Two strictly correlated electrons in a dot of 12 squares

In the continuous plane, the density ρ is constant on unit squares, listed with their lowest corners: A (1,0) 0.05, B (0,1) 0.1, C (1,1) 0.1, D (0,2) 0.1, E (1,2) 0.15, F (2,2) 0.1, G (0,3) 0.15, H (1,3) 0.7, J (2,3) 0.15, K (0,4) 0.1, L (1,4) 0.2, M (2,4) 0.1. Pairs at distance d repel with w = 1/d. V is the least mean repulsion of any plan, a joint distribution of the 2 positions with density ρ.

Bounds on V are rounded outwards (lower ones down, upper ones up). Gaps come from the printed numbers.

With ∫rρ = (2.9, 6.5) and ∫r²ρ ≈ 28.33, the mean d² of a pair is at most about 2(28.33 − 50.66/2) = 6.00, which would need a fixed centre of mass. As w is falling and convex in d², V ≥ 0.408.

A plan on cell centres becomes a continuous one, with the same distances, when all particles slide together across their cells. This one gives V ≤ 0.595:
probability | cells | d² | repulsion, rounded
0.05 | AH | 9 | 0.333
0.1 | BH | 5 | 0.447
0.1 | CH | 4 | 0.500
0.1 | DH | 2 | 0.707
0.15 | EL | 4 | 0.500
0.1 | FH | 2 | 0.707
0.15 | GJ | 4 | 0.500
0.1 | HK | 2 | 0.707
0.05 | HL | 1 | 1.000
0.1 | HM | 2 | 0.707

For a lower bound, take any plan and round each coordinate up or down at random, independently and without bias, to a mesh of spacing h. That adds a variance of h²/6 on average, so if w″ ≤ κ the repulsion rises by at most κh²/6 for each pair and axis, or κh²/3 in all. Lowering 1/d to (3c² − d²)/(2c³) for d < c makes κ = 2/c³. Whatever the plan, each cell's weight goes equally to its corners, giving node occupations m. So for any potential u on the nodes, the rounded plan costs at least the mesh bound, Σmu + min(repulsion − Σu), minimized over all their configurations. For h = 1 and c = 2.1, with an optimal u rounded:
y = 0, x = 1, 2: m = 0.0125, 0.0125; u = 0.007, 0
y = 1, x = 0, 1, 2: m = 0.025, 0.0625, 0.0375; u = 0.052, 0.091, 0.074
y = 2, x = 0, 1, 2, 3: m = 0.05, 0.1125, 0.0875, 0.025; u = 0.128, 0.222, 0.205, 0.111
y = 3, x = 0, 1, 2, 3: m = 0.0625, 0.275, 0.275, 0.0625; u = 0.216, 0.381, 0.364, 0.202
y = 4, x = 0, 1, 2, 3: m = 0.0625, 0.2875, 0.2875, 0.0625; u = 0.168, 0.327, 0.31, 0.151
y = 5, x = 0, 1, 2, 3: m = 0.025, 0.075, 0.075, 0.025; u = 0.074, 0.168, 0.151, 0.057
Rounded down, Σmu is 0.5232 and the minimum is −0.0848, with particles at (1, 2) and (2, 4).

Finer meshes, with upper bounds from sliding plans across cells of side h (the best of which stands for V in gap/V), give
h | nodes | c | mesh bound | κh²/3, rounded up | V ≥ | V ≤ | gap/V | time
1 | 21 | 2.1 | 0.438 | 0.072 | 0.366 | 0.595 | 47% | 0.01 s
1/2 | 65 | 1.9 | 0.470 | 0.025 | 0.445 | 0.511 | 13% | 0.01 s
1/3 | 133 | 1.9 | 0.475 | 0.011 | 0.464 | 0.498 | 6.9% | 0.03 s
1/4 | 225 | 1.9 | 0.4770 | 0.0061 | 0.4709 | 0.4934 | 4.6% | 0.09 s
1/6 | 481 | 1.9 | 0.4783 | 0.0027 | 0.4756 | 0.4907 | 3.1% | 0.4 s
1/8 | 833 | 1.8 | 0.4834 | 0.0018 | 0.4816 | 0.4898 | 1.7% | 1 s

Averages over the finest plan (uncertified):
one electron in | its partner's position | distance
A, around (1.5, 0.5) | (1.4, 3.4) | 3.0
B, around (0.5, 1.5) | (1.7, 3.6) | 2.5
C, around (1.5, 1.5) | (1.4, 3.8) | 2.3
D, around (0.5, 2.5) | (1.9, 3.9) | 2.0
E, around (1.5, 2.5) | (1.5, 4.4) | 1.9
F, around (2.5, 2.5) | (1.1, 3.8) | 2.0
G, around (0.5, 3.5) | (2.3, 3.4) | 1.9
H, around (1.5, 3.5) | (1.4, 2.8) | 2.1
J, around (2.5, 3.5) | (0.7, 3.4) | 1.9
K, around (0.5, 4.5) | (1.8, 3.1) | 1.9
L, around (1.5, 4.5) | (1.5, 2.7) | 1.9
M, around (2.5, 4.5) | (1.1, 3.1) | 2.0